Do 5dπ and 5gπ cross in CH⁶⁺?

An electron in ℝ³ has H = −½Δ − 6/r_A − 1/r_B in atomic units, with A and B fixed R apart. In ξ = (r_A+r_B)/R and η = (r_B−r_A)/R, the level 5dπ has axial angular momentum m = 1, 2 nodes in ξ and one node in η, and 5gπ has m = 1, no node in ξ and 3 nodes in η (the names are those of the united atom). Are their energies E(R) ever equal?

Bounds are rounded outwards (lower ones down, upper ones up). The column "apart by at least" and the percentage come from the printed bounds.

5dπ starts from charge 7's 5d as −49/50 − 0.02240R². 4pπ and 5dπ never cross, so at large R they end at −9/8 (n = 4 on A) and −18/25 (n = 5 on A), 5dπ with parabolic numbers n₁ = 2, n₂ = 1. There it is about −18/25 − 1/R + 5/(4R²).
5gπ starts from charge 7's 5g as −49/50 − 0.005770R². 2pπ, 3dπ, 4fπ and 5gπ never cross, so at large R they end at −9/2 (n = 2 on A), −2 (n = 3 on A), −9/8 (n = 4 on A) and −18/25 (n = 5 on A), 5gπ with parabolic numbers n₁ = 0, n₂ = 3. There it is about −18/25 − 1/R − 15/(4R²).
These series put 5dπ lower at small R and 5gπ lower at large R.

With E = −2p²/R², 2r_Ar_B(H−E) is the sum of X = −∂(ξ²−1)∂ + 1/(ξ²−1) + p²(ξ²−1) − 7Rξ on ξ > 1 and Y = −∂(1−η²)∂ + 1/(1−η²) + p²(1−η²) − 5Rη on |η| < 1. 5dπ pairs X's third eigenvalue α with Y's second β, and 5gπ the lowest with the fourth. As α + β grows with p and vanishes at the level, a level is above a trial energy exactly when its α + β > 0 there. On Laguerre and Legendre series, X and Y are diagonal plus a sum of squares. Dropping the squares beyond a cut gives exact floors under α and β, and zeroing the coefficients beyond it gives ceilings.
At R = 0.6 and p = 0.4206, 5dπ has α ≤ −6.205 and β ≤ 6.192, so α + β ≤ −0.013; 5gπ has α ≥ −20.13 and β ≥ 20.14, so α + β ≥ 0.01. So 5dπ < −2(0.4206/0.6)² < 5gπ.
At R = 1 and p = 0.701, 5dπ has α ≥ −6.43 and β ≥ 6.47, so α + β ≥ 0.04; 5gπ has α ≤ −20.46 and β ≤ 20.40, so α + β ≤ −0.06. So 5gπ < −2(0.701/1)² < 5dπ.
Hence they cross between 0.6 and 1. At 1, cuts at N Laguerre and L Legendre terms give:
N | L | 5gπ | 5dπ | apart by at least | time
4 | 5 | [−1.01, −0.98] | [−1.26, −0.97] | overlap | 6 ms
5 | 5 | [−1.01, −0.98] | [−1.12, −0.97] | overlap | 6 ms
6 | 5 | [−1.005, −0.984] | [−1.017, −0.979] | overlap | 6 ms
7 | 7 | [−0.98586, −0.98584] | [−0.97996, −0.97995] | 0.00588 | 6 ms

Bisecting [0.6, 1], with cuts that enclose each level to 1/30 of their difference before rounding:
R | 5dπ | 5gπ | lower | N, L (each the larger of the two levels')
0.8 | [−0.98311, −0.98310] | [−0.98373, −0.98372] | 5gπ | 8, 7
0.7 | [−0.98379, −0.98377] | [−0.98285, −0.98284] | 5dπ | 9, 7
0.75 | [−0.98352, −0.98351] | [−0.98328, −0.98326] | 5dπ | 9, 7
0.78 | [−0.98329, −0.98328] | [−0.98355, −0.98353] | 5gπ | 8, 7
0.76 | [−0.983445, −0.983444] | [−0.983360, −0.983357] | 5dπ | 9, 7
0.77 | [−0.983370, −0.983368] | [−0.983449, −0.983446] | 5gπ | 8, 7
0.765 | [−0.9834076, −0.9834074] | [−0.9834020, −0.9834017] | 5dπ | 10, 8
0.768 | [−0.983385, −0.983383] | [−0.983429, −0.983428] | 5gπ | 8, 8
0.766 | [−0.983401, −0.983399] | [−0.983411, −0.983410] | 5gπ | 10, 8
A crossing lies in [0.765, 0.766], a range of 0.13%. The product RE falls as R grows, by the virial theorem, so the energy there is between 0.766×(−0.9834)/0.765 ≥ −0.9847 and 0.765×(−0.9834)/0.766 ≤ −0.9821, using long cuts for 5dπ's floor at 0.766 and its ceiling at 0.765.

There, uncertified, 5dπ has kinetic energy 0.978, ⟨ξ⟩ = 5.01 and ⟨η⟩ = −0.04 in its eigenfunctions of X and Y, and 5gπ has 0.990, 8.37 and −0.04, so the slopes differ by 0.012/0.765 ≈ 0.016. Both have m = 1, yet the non-crossing rule fails, because α is a further conserved quantity: about −6.30 for 5dπ and −20.2 for 5gπ.

Since RE falls, on a stretch [x, y] the difference 5dπ − 5gπ is at least (y × 5dπ's floor at y − x × 5gπ's ceiling at x)/y:
on [1.911, 2], (1.911×1.001 − 2×0.945)/2 ≥ 0.0114;
on [1.833, 1.911], (1.833×0.999 − 1.911×0.949)/1.911 ≥ 0.00922;
on [1.765, 1.833], (1.765×0.998 − 1.833×0.952)/1.833 ≥ 0.00897;
on [1.705, 1.765], (1.705×0.997 − 1.765×0.955)/1.765 ≥ 0.00810;
on [1.652, 1.705], (1.652×0.996 − 1.705×0.957)/1.705 ≥ 0.00803;
on [1.604, 1.652], (1.604×0.995 − 1.652×0.959)/1.652 ≥ 0.00708;
on [1.561, 1.604], (1.561×0.994 − 1.604×0.961)/1.604 ≥ 0.00635;
on [1, 1.0003], (1×0.9858 − 1.0003×0.98)/1.0003 ≥ 0.00550.
With 41 more such stretches, not shown, that excludes a crossing from 1 to 2.